A renormalized lower bound for a spin-½ chain with XZ, ZX and X terms

Each site n ∈ ℤ has a spin ½, with Pauli matrices Xₙ, Yₙ, Zₙ, and

H = Σₙ [XₙZₙ₊₁ + ZₙXₙ₊₁ + Xₙ].

Bound the ground-state energy per site, e, by consistent marginals that a matrix-product tensor compresses.

Bounds are rounded outwards (lower ones down, upper ones up). Gaps come from the printed numbers.

Take the matrix-product state with A(↑) = [[9, 2], [−2, −2]] and A(↓) = [[−4, 3], [−3, 0]]. On the entries 11, 12, 22 of a symmetric M, its transfer map M → ΣAMAᵀ is [[97, 12, 13], [−6, −31, −4], [13, 8, 4]], with leading eigenvalue 98.13. Contracting with the left and right fixed points [[0.882, 0.045], [0.045, 0.118]] and [[0.882, −0.045], [−0.045, 0.118]] (shown rounded) gives ⟨XₙZₙ₊₁⟩ = −0.58027, ⟨ZₙXₙ₊₁⟩ = −0.58027 and ⟨Xₙ⟩ = −0.73226, so e ≤ −1.8928. Bond dimension χ = 16 gives e ≤ −1.894859. The best product state found has −1.760173, which puts the correlation energy at about 0.134686. Gaps to −1.894859, in brackets below, are fractions of that.

Minimizing the energy over density matrices of a window whose left and right marginals agree gives e ≥ −2.237 on 2 sites (254%), −1.927 on 3 (24%), −1.906 on 4 (8.3%), −1.8967 on 5 (1.4%), −1.89574 on 6 (0.65%) and −1.89499 on 7 (0.097%), the last in 2 s.

Beyond six sites, keep only ω = (1⊗W⊗1)ρ(1⊗W⊗1)ᵀ, of side 4χ², where W sends the inner spins to the product of their matrices: ↑↑ → [[77, 14], [−14, 0]], ↑↓ → [[−42, 27], [14, −6]], ↓↑ → [[−42, −14], [−27, −6]], ↓↓ → [[7, −12], [12, −9]], and so on. If R and L multiply in one more spin's matrix on the right and on the left, the next length's ω′ ⪰ 0 has tr_right ω′ = (1⊗R)ω(1⊗R)ᵀ and tr_left ω′ = (L⊗1)ω(L⊗1)ᵀ. The true state meets all these conditions whatever the tensor, so each entry below is a lower bound on e. A column ends when it stalls, closes the gap or grows costly.

sites | side of ρ | the tensor above | a χ = 3 tensor with energy −1.894795 | a χ = 4 tensor with energy −1.894858
8 | 256 | −1.89497 (0.082%), 0.2 s | −1.89497 (0.082%), 0.7 s | −1.89497 (0.082%), 4 s
12 | 4096 | −1.894881 (0.016%), 0.3 s | −1.894871 (0.0089%), 2 s | −1.894862 (0.0022%), 13 s
16 | 65536 | −1.894880 (0.016%), 0.6 s | −1.894870 (0.0082%), 3 s | −1.894860 (0.00074%), 27 s
24 | 2²⁴ | −1.894880 (0.016%), 1 s | −1.894870 (0.0082%), 5 s | not run

Compression leaves a gap of 0.000001 at best in this table, 131 times smaller than the 0.000131 of seven full sites. A random χ = 2 tensor gives −1.894894 (0.026%) on 12 sites. Altogether −1.894860 ≤ e ≤ −1.894859. The lower bound comes from the table's entry for 16 sites and χ = 4, and the upper from the state with χ = 16, by separate certificates that are not printed.

uncertified mean | optimum on 16 sites, χ = 4 | a trial state of large χ
XₙZₙ₊₁ | −0.5846 | −0.5846
ZₙXₙ₊₁ | −0.5846 | −0.5846
Xₙ | −0.7256 | −0.7256